The first electron miniband of a CdTe/CdMgTe superlattice with four layers in 15 nm

At zero in-plane momentum, an electron's envelope u(z) has H = −(d/dz) p (d/dz) + V, with p = (38.1/m) meV nm² for a relative mass m. These model layers repeat without end:

layer | material | d (nm) | V (meV) | m
1 | Cd0.7Mg0.3Te | 2 | 360 | 0.12
2 | CdTe | 6 | 0 | 0.1
3 | Cd0.7Mg0.3Te | 2 | 360 | 0.12
4 | CdTe | 5 | 0 | 0.1

Enclose miniband 1 for all Bloch vectors, in meV.

All bounds are rounded outwards (lower ones down, upper ones up). Widths, gaps and percentages come from the printed bounds.

A free (Neumann) cut lets u jump, so it can only lower the levels. A hard (Dirichlet) one forces u = 0, and can only raise them. Neither leaves any dependence on the Bloch vector. Cutting all four interfaces leaves boxes with levels V + p(jπ/d)², from j = 0 if free and j = 1 if hard. Here p ≈ 317.5, 381.0, 317.5, 381.0 and pπ²/d² ≈ 783.4, 104.5, 783.4, 150.4. Rounded outwards, the free levels start 0, 0 and the hard ones 105, 151.

Cutting through the middles of layers 1 and 3 leaves two wells.

between layers | lowest free levels ≥ | lowest hard levels ≤
1 and 3 | 47.4, 183.9 | 62.3, 249.0
3 and 1 | 59.9 | 82.0

Sorted, these put miniband 1 in [47.4, 62.3] and miniband 2 above 59.9, which doesn't separate them.

Each level is certified by a count. A layer's solution with end values u and w gives ⟨H − E⟩ = a(u² + w²) − 2buw, where q = √(|E − V|/p), a = pq cot qd and b = pq/sin qd (hyperbolic if E < V). Adding these forms gives an exact Schur complement, a cyclic matrix in which neighbouring interfaces couple by −b (the last by +b if u is antiperiodic). So the levels below E number Σ ⌊qd/π⌋, over layers with E > V, plus that matrix's negative pivots (Wittrick–Williams).

By Floquet theory the bottom of miniband 1 is the first periodic level. At E = 50.8, with p and q unrounded in the later columns:

layer | E − V | q | qd | a | b
1 | −309.2 | 0.9868 | 1.974 | 325.66 | 88.78
2 | 50.8 | 0.3651 | 2.191 | −99.34 | 170.95
3 | −309.2 | 0.9868 | 1.974 | 325.66 | 88.78
4 | 50.8 | 0.3651 | 1.826 | −36.26 | 143.77

From the interface before layer 1, the diagonal is 289.40, 226.32, 226.32, 289.40 and the corner entry −143.77. These rounded entries have pivots 289, 199, 79.5, 6.5, of the same signs as the exact ones, so the count is 0 + 0 = 0 and the bottom is above 50.8.

The top of miniband 1 is the first antiperiodic level. At E = 54.2:

layer | E − V | q | qd | a | b
1 | −305.8 | 0.9814 | 1.963 | 324.14 | 89.30
2 | 54.2 | 0.3772 | 2.263 | −119.14 | 186.67
3 | −305.8 | 0.9814 | 1.963 | 324.14 | 89.30
4 | 54.2 | 0.3772 | 1.886 | −46.83 | 151.14

From the interface before layer 1, the diagonal is 277.31, 205.00, 205.00, 277.31 and the corner entry 151.14. These rounded entries have pivots 277, 176, 7.3, −14.1, of the same signs as the exact ones, so the count is 0 + 1 = 1 and the top is below 54.2.

Bisecting on the same count gives the levels for each choice of cut:

cut at | bottom ≥ | top ≤ | excess over the last row's width | time
every interface | 0 | 105 | 3091% | –
every barrier | 47.4 | 62.3 | 353% | 0.1 s
middle of layer 1 only | 49.72 | 56.88 | 118% | 58 ms on average
middle of layer 2 only | 50.8 | 69.4 | 465% | –
middle of layer 3 only | 49.72 | 56.88 | 118% | –
middle of layer 4 only | 50.89 | 54.18 | none to these digits | –
no cut | 50.89 | 54.18 | – | 50 ms

The free cut in layer 1 loses about 1.2 at the bottom. Adding γu² just after it and subtracting γu² just before it changes nothing in the uncut crystal, but makes the bound 50.55 at γ = 50, 50.89 at γ = 100 and 43.75 at γ = 200 meV nm. These γ are chosen from the uncut crystal's edge state, as about half, once and twice its p(du/dz)/u ≈ 99.7 there.

With no cut, the bottom is also at most 50.90 and the top at least 54.17, so the width lies in [3.27, 3.29]. Miniband 2 starts in [69.31, 69.32], so the gap above lies in [15.13, 15.15].